Which of P, Q, G, T1 and T2 are needed: 10 electrons in 7 orbitals of the molecule H₃NOS (SMILES NSO) with its N–S bond stretched to 2.25 Å

The molecule H₃NOS (SMILES NSO), with its N–S bond stretched from 1.68 to 2.25 Å. Bond lengths in Å: N–H4 1.01. We keep 10 electrons in 7 localized RHF/cc-pVDZ orbitals, and freeze the other 24. Filled in the mean field: 1 = σ(N–H4), 2 = s(S), 3 = σ(N–S), 4 = sp(N), 5 = p(S). Empty: 6 = σ*(N–S), 7 = σ*(N–H4).

H = Σ h_pq E_pq + ½ Σ (pq|rs)(E_pq E_rs − δ_qr E_ps), where E_pq = a_p†a_q + b_p†b_q, and a and b annihilate up and down electrons. Our bounds are for this finite model, defined by these rounded integrals, with h_pq = h_qp, (pq|rs) = (qp|rs) = (rs|pq) and all others zero. Repulsion integrals under 12 were replaced by their mean field. All energies are in millihartree.
h11 = −4223, h22 = −3675, h33 = −3921, h44 = −3932, h55 = −3226, h66 = −3602, h77 = −3061, h12 = −9, h13 = −118, h14 = −182, h15 = 14, h16 = −94, h17 = −533, h23 = −213, h24 = −4, h26 = 207, h34 = −126, h36 = −314, h37 = 7, h45 = 3, h46 = −72, h47 = −45, h67 = 3
(11|11) = 778, (11|22) = 198, (11|33) = 410, (11|44) = 530, (11|55) = 202, (11|66) = 392, (11|77) = 678, (22|22) = 566, (22|33) = 340, (22|44) = 208, (22|55) = 480, (22|66) = 370, (22|77) = 188, (33|33) = 491, (33|44) = 441, (33|55) = 330, (33|66) = 455, (33|77) = 379, (44|44) = 723, (44|55) = 217, (44|66) = 427, (44|77) = 498, (55|55) = 483, (55|66) = 349, (55|77) = 192, (66|66) = 457, (66|77) = 365, (77|77) = 659
(13|13) = 27, (14|14) = 38, (16|16) = 25, (17|17) = 163, (23|23) = 35, (25|25) = 102, (26|26) = 52, (34|34) = 29, (35|35) = 14, (36|36) = 152, (37|37) = 16, (46|46) = 28, (47|47) = 29, (56|56) = 17, (67|67) = 17
(11|14) = 12, (11|17) = 61, (11|23) = 17, (11|26) = −33, (11|36) = 161, (11|37) = 23, (11|46) = −15, (11|47) = 29, (22|13) = 12, (22|16) = 12, (22|17) = 16, (22|23) = −13, (22|26) = 18, (22|36) = −113, (22|46) = 17, (33|13) = 30, (33|16) = 23, (33|17) = 82, (33|23) = 40, (33|26) = −48, (33|34) = 26, (33|36) = 60, (33|46) = 20, (44|14) = 43, (44|17) = 132, (44|23) = 19, (44|26) = −37, (44|34) = 20, (44|36) = 169, (44|37) = −18, (44|67) = −31, (55|16) = 12, (55|17) = 17, (55|36) = −93, (55|46) = 14, (66|13) = 21, (66|16) = 17, (66|17) = 90, (66|23) = 22, (66|26) = −30, (66|34) = 18, (66|36) = 45, (66|46) = 17, (77|13) = −12, (77|17) = 16, (77|23) = 15, (77|26) = −30, (77|36) = 145, (77|37) = 20, (77|47) = 24
(13|16) = 25, (13|17) = 18, (13|67) = 14, (14|17) = 14, (14|47) = 23, (16|37) = 12, (16|67) = 16, (17|36) = 58, (17|37) = −17, (23|26) = −41, (25|56) = −12, (34|46) = 26, (35|56) = −15, (37|67) = 15

We want the energy E of the lowest singlet to within 0.5. In which order should the standard conditions be added, and which make others redundant? The variational 2-RDM (two-electron reduced density matrix) lower bound, or bootstrap, is a semidefinite program. Its unknowns are the one- and two-body moments (expectation values), and it minimizes ⟨H⟩ under conditions that the true state meets. The moments that it finds, the minimizer, need not be those of any state. They can be taken real, and averaged over spin rotations. They obey the sum rules ⟨N⟩ = 10, ⟨E_pq N⟩ = 10⟨E_pq⟩ and ⟨S²⟩ = 0, with ⟨b_p†a_q S₊⟩ = 0 since S₊ = Σ a_p†b_p annihilates a singlet. The usual conditions are ⟨O†O⟩ ≥ 0 for every O that removes two electrons (the P condition), adds two (Q) or moves one (G), and each splits into a singlet and a triplet block by the spin of O. We start with Q alone. We leave aside doublet T2, which is by far the largest block. At each step we try several further conditions, and keep the cheapest that meets the target, or else the cheapest that gains at least three quarters as much as the best.

For orbital 1, say, α1 = a1†a1, β1 = b1†b1, α1′ = 1 − α1, n1 = E11, m1 = 2 − n1, S1 is its spin, and z1, s1 and d1 project on zero, single and double occupation. A configuration lists the number of electrons in each orbital. The upper bound comes from a truncated configuration-interaction (CI) trial state, here multireference CISD (up to two electrons moved from 2222200 or 2202220), at −22037.894. Its main configurations, with their weights rounded down, are 2222200 92.9%, 2202220 5.0%, 0222202 0.65%, 2211220 0.27%, 1212211 0.26%, 2112220 0.18%. We build several such states with the help of full CI, which is affordable here, and pick one with a small error. Full CI also guides the search, by showing how much is left to gain. Numbers are computed in floating point unless they are called proved. Proved bounds are rounded outwards. Unproved energies and gains can be off by 1 in their last digit, as we round them so that they add up. Working uses the printed numbers, an expectation value given without working uses the unrounded moments, and a 0 may be a small number rounded.

Step 1. Q alone gives −22449.497, which leaves a gap of 411.603. We show a few of the moments, rounded, in units of 10⁻³. We mostly pick ones that differ a lot from the trial state's, or that a test below depends on.
moment | meaning | trial state | minimizer
d6 | σ*(N–S) doubly occupied | 59 | −796
d7 | σ*(N–H4) doubly occupied | 8 | −972
n7 | electrons in σ*(N–H4) | 19 | 27
m1n7 | holes in σ(N–H4) times electrons in σ*(N–H4) | 32 | 50
S6·S7 | spin correlation of σ*(N–S) and σ*(N–H4) | −2 | −1345
E63 | an electron from σ(N–S) to σ*(N–S) | −6 | 537
E71E63 | electrons from σ(N–H4) to σ*(N–H4) and from σ(N–S) to σ*(N–S) | −88 | −619
Against the trial state, the minimizer changes the terms of H that move no electrons by −318.80. Among the others, it saves most on moving an electron from σ(N–S) to σ*(N–S) (−123.33), then two electrons from σ(N–H4) and σ(N–S) to σ*(N–S) and σ*(N–H4) (−61.58).

To find the numbered tests, we scan thousands of simple inequalities at the minimizer, and pick a few that it breaks, favouring short ones with a large estimated gain.

(1) This tests the spins and occupations of σ*(N–H4) with the G operators u = α7 and v = β7.
⟨u†u⟩ = ⟨α7⟩ = 14
⟨v†v⟩ = ⟨β7⟩ = 14
⟨u†v⟩ = ⟨α7β7⟩ = −972
For O = u + v, ⟨O†O⟩ = 14 + 14 + 2(−972) = −1916, which is impossible. The trial state gives 34.

(2) An orbital that is empty or doubly occupied acts as a spin ½ (Anderson's pseudospin), which adding a pair flips. W = ¼[(n1 − 1)(n7 − 1) + (E17² + E71²)] is a product of the pseudospins of σ(N–H4) and σ*(N–H4). It is ¼ or −¾ if neither is singly occupied, and otherwise 0. So W ≥ −¾(1 − s7).
⟨¾(1 − s7) + W⟩ = ⟨½ + ¼ m1 − ½ n7 + (3/2) d7 − ¼ m1n7 + ½ E71²⟩ = 500 + ¼(25) − ½(27) + (3/2)(−972) − ¼(50) + ½(0) ≈ −978, which is impossible. The trial state gives 416.

Erdahl's T1 condition is ⟨O†O + OO†⟩ ≥ 0 for any sum O of products of three annihilators. The three-body terms cancel. T2 is like T1, but for products of a creator followed by two annihilators. Doublet or quartet limits O to that spin.
A condition's cost is its number of Lagrange multipliers: one for an equation or inequality, and r(r + 1)/2 for each spin block with r rows, which makes 3724 for P, Q and G. Its least eigenvalue is that of its matrix at the current minimizer, in the moments' units, with a row for each distinct product of operators. Its gain is the rise in the bound when we add it and solve again.
condition | cost | least eigenvalue | gain
singlet P | 406 | −975 | 356.875
triplet P | 231 | 0 | 0.000
singlet G | 1225 | −1975 | 405.483
triplet G | 1225 | −988 | 358.832
doublet T1 | 6328 | −988 | 401.808
quartet T1 | 630 | 0 | 0.000
quartet T2 | 10878 | −988 | 404.455
We keep singlet P, and the gap falls to 54.728.

Step 2.
moment | meaning | trial state | minimizer
m1n6 | holes in σ(N–H4) times electrons in σ*(N–S) | 5 | 140
m3n7 | holes in σ(N–S) times electrons in σ*(N–H4) | 6 | 143
n6n7 | electrons in σ*(N–S) times electrons in σ*(N–H4) | 5 | 147
E71² | a pair from σ(N–H4) to σ*(N–H4) | −166 | −360
E71E63 | electrons from σ(N–H4) to σ*(N–H4) and from σ(N–S) to σ*(N–S) | −88 | −699
With K = n6 + n7 electrons excited, ⟨K(K − 1)⟩/⟨K⟩ would be 1 for double excitations alone. It is 1.01 in the trial state and 2.33 in the minimizer, whose excitations come in larger bunches.

(3) This tests the amplitude for moving two electrons from σ(N–H4) and σ(N–S) to σ*(N–S) and σ*(N–H4) with the T1 operators u = a1a3b7, v = b1a3a7 and w = a6a7b7, writing (u,v) for ⟨u†v + vu†⟩.
(u,u) = ⟨α1α3β7 + α1′α3′β7′⟩ = ⟨β7 + α1′α3′ − α1′β7 − α3′β7⟩ = 38 + 34 − 36 − 35 = 1
(v,v) = ⟨β1α3α7 + β1′α3′α7′⟩ = ⟨α7 + β1′α3′ − β1′α7 − α3′α7⟩ = 38 + 32 − 36 − 36 = −2, which is already impossible
(w,w) = ⟨α6α7β7 + α6′α7′β7′⟩ = ⟨1 − α6 − α7 − β7 + α6α7 + α6β7 + α7β7⟩ = 1000 − 70 − 38 − 38 + 36 + 37 + 37 = 964
(u,v) = ⟨−a1†b7†b1a7⟩ = 0
(u,w) = ⟨a6†a7†a3a1⟩ = 178
(v,w) = ⟨a6†b7†b1a3⟩ = −172
For O = 4u − 4v − w, (O,O) = 16(1) + 16(−2) + 964 − 32(0) − 8(178) + 8(−172) = −1852, which is impossible. The trial state gives 657.

(4) This tests the amplitude for moving a pair from σ(N–S) to σ*(N–S) with the T2 operators u = b6†b3a7, v = b7†b1a7 and w = a3†a6a7.
(u,u) = ⟨β3β6′α7 + β3′β6α7′⟩ = ⟨α7 + β3′β6 − β3′α7 − β6α7⟩ = 38 + 58 − 35 − 37 = 24
(v,v) = ⟨β1α7β7′ + β1′α7′β7⟩ = ⟨α7 − β1′α7 + β1′β7 − α7β7⟩ = 38 − 36 + 36 − 37 = 1
(w,w) = ⟨α3′α6α7 + α3α6′α7′⟩ = ⟨1 − α3′ − α6 − α7 + α3′α6 + α3′α7 + α6α7⟩ = 1000 − 58 − 70 − 38 + 58 + 36 + 36 = 964
(u,v) = ⟨−b3†b7†b6b1⟩ = −4
(u,w) = ⟨a6†b6†b3a3⟩ = −231
(v,w) = ⟨a6†b7†b1a3⟩ = −172
For O = 3u + 3v + w, (O,O) = 9(24) + 9(1) + 964 + 18(−4) + 6(−231) + 6(−172) = −1301, which is impossible. The trial state gives 174.

condition | cost | least eigenvalue | gain
triplet P | 231 | 0.02 | 0.000
singlet G | 1225 | −240 | 50.354
triplet G | 1225 | −8.4 | 2.089
doublet T1 | 6328 | −109 | 44.933
quartet T1 | 630 | 0 | 0.000
quartet T2 | 10878 | −111 | 50.414
The last addition has cut the gain of triplet G from 358.832 to 2.089. We keep singlet G, and the gap falls to 4.374.

Step 3. The unit is now 10⁻⁴.
moment | meaning | trial state | minimizer
z1 | σ(N–H4) empty | 71 | 96
m1n6 | holes in σ(N–H4) times electrons in σ*(N–S) | 53 | 319
n6n7 | electrons in σ*(N–S) times electrons in σ*(N–H4) | 50 | 331
E71² | a pair from σ(N–H4) to σ*(N–H4) | −1656 | −1932
E61E73 | electrons from σ(N–H4) to σ*(N–S) and from σ(N–S) to σ*(N–H4) | 14 | −843
⟨K(K − 1)⟩/⟨K⟩ is 1.39, against 1.01 in the trial state.

(5) This tests the amplitude for moving a pair from σ(N–H4) to σ*(N–H4) with the G operators u = b1†a7, v = b7†a1 and w = b6†a3.
⟨u†u⟩ = ⟨β1′α7⟩ = 93
⟨v†v⟩ = ⟨α1β7′⟩ = ⟨1 − α1′ − β7 + α1′β7⟩ = 10000 − 108 − 113 + 93 = 9872
⟨w†w⟩ = ⟨α3β6′⟩ = ⟨1 − α3′ − β6 + α3′β6⟩ = 10000 − 564 − 643 + 553 = 9346
⟨u†v⟩ = ⟨−a7†b7†b1a1⟩ = 966
⟨u†w⟩ = ⟨−a7†b6†b1a3⟩ = 436
⟨v†w⟩ = ⟨−a3†b7†b6a1⟩ = 50
For O = 20u − 2v − w, ⟨O†O⟩ = 400(93) + 4(9872) + 9346 − 80(966) − 40(436) + 4(50) = −8486, which is impossible. The trial state gives 6923.

(6) This tests the amplitude for moving two electrons from σ(N–H4) and σ(N–S) to σ*(N–S) and σ*(N–H4) with the T2 operators u = b1†a1a7 and v = b6†a1a3.
(u,u) = ⟨α1β1′α7 + α1′β1α7′⟩ = ⟨α1′ − α1′β1′ − α1′α7 + β1′α7⟩ = 108 − 96 − 106 + 93 = −1, which is already impossible
(v,v) = ⟨α1α3β6′ + α1′α3′β6⟩ = ⟨1 − α1′ − α3′ − β6 + α1′α3′ + α1′β6 + α3′β6⟩ = 10000 − 108 − 564 − 643 + 55 + 88 + 553 = 9381
(u,v) = ⟨−a7†b6†b1a3⟩ = 436
For O = 20u − v, (O,O) = 400(−1) + 9381 − 40(436) = −8459, which is impossible. The trial state gives 6500.

condition | cost | least eigenvalue | gain
triplet P | 231 | 0.57 | 0.000
triplet G | 1225 | −125 | 1.932
doublet T1 | 6328 | −126 | 2.996
quartet T1 | 630 | 0.02 | 0.000
quartet T2 | 10878 | −133 | 3.809
We keep doublet T1, and the gap falls to 1.378.

Step 4. The unit is now 10⁻⁵.
moment | meaning | trial state | minimizer
d7 | σ*(N–H4) doubly occupied | 778 | 873
n6n7 | electrons in σ*(N–S) times electrons in σ*(N–H4) | 500 | 1369
S3·S7 | spin correlation of σ(N–S) and σ*(N–H4) | 66 | 106
S4·S5 | spin correlation of sp(N) and p(S) | 0 | −127
E61E73 | electrons from σ(N–H4) to σ*(N–S) and from σ(N–S) to σ*(N–H4) | 137 | −2212
Against the trial state, the minimizer changes the terms of H that move no electrons by +2.74. Among the others, it saves most on moving two electrons from σ(N–H4) and σ(N–S) to σ*(N–S) and σ*(N–H4) (−1.23), then a pair from σ(N–H4) to σ*(N–H4) (−0.94), then a pair from sp(N) to σ*(N–H4) (−0.41).

(7) The spin of σ(N–S) can couple to σ*(N–H4) only while that holds one electron, and S3·S7 is −¾ in a singlet and ¼ in a triplet. So S3·S7 ≤ ¼ s7.
⟨¼ s7 − S3·S7⟩ = ¼(321) − 106 = −25.75, which is impossible. The trial state gives 11.6.

(8) This tests the spins and occupations of σ(N–H4), σ*(N–S) and σ*(N–H4) with the T2 operators u = b7†a6a7 and v = b1†a1a6.
(u,u) = ⟨α6α7β7′ + α6′α7′β7⟩ = ⟨β7 + α6α7 − α6β7 − α7β7⟩ = 1033 + 263 − 421 − 873 = 2
(v,v) = ⟨α1β1′α6 + α1′β1α6′⟩ = ⟨α1′ − α1′β1′ − α1′α6 + β1′α6⟩ = 912 − 758 − 226 + 297 = 225
(u,v) = ⟨a1†b7†b1a7⟩ = 101
For O = 2u − v, (O,O) = 4(2) + 225 − 4(101) = −171, which is impossible. The trial state gives 39.

condition | cost | least eigenvalue | gain
triplet P | 231 | 90 | 0.000
triplet G | 1225 | −131 | 0.206
quartet T1 | 630 | 8.6 | 0.000
quartet T2 | 10878 | −144 | 0.902
We keep quartet T2, and the gap falls to 0.476.

That meets the target. Have later blocks made earlier ones redundant? We try without each, as long as one of P, Q and G stays whole to keep the moments bounded.
without | cost saved | gap
singlet P | 406 | 0.480
singlet G | 1225 | 4.123
doublet T1 | 6328 | 0.565
quartet T2 | 10878 | 1.378
We drop singlet P, the most costly that the target can spare.

without | cost saved | gap
singlet G | 1225 | 4.446
doublet T1 | 6328 | 0.767
quartet T2 | 10878 | 1.378
The target needs each of these.

T2′ extends T2 by letting each of its two squares add its own single annihilators, on any of the same orbitals, to O.
We are left with singlet Q, triplet Q, singlet G, doublet T1 and quartet T2, which cost 19068 and leave 0.480. For comparison, P, Q and G leave 2.442, and all nine blocks leave 0.474. Adding all of T2′ to those, at a cost of 74781, would leave 0.265.

For the conditions that we kept, the Lagrange multipliers write H as a constant plus terms with nonnegative expectation values (a sum-of-squares certificate, too long to print). Rounding them and the trial state, checking in exact arithmetic and rounding the result outwards proves −22038.375 ≤ E ≤ −22037.893.
Evaluating the certificate in the trial state shows where the remaining gap is, rounded so as to add up: 0.109 in singlet Q, 0.003 in triplet Q, 0.227 in singlet G, 0.023 in doublet T1 and 0.118 in quartet T2. Full CI gives −22038.131, so 0.237 of the gap is the trial state's own error.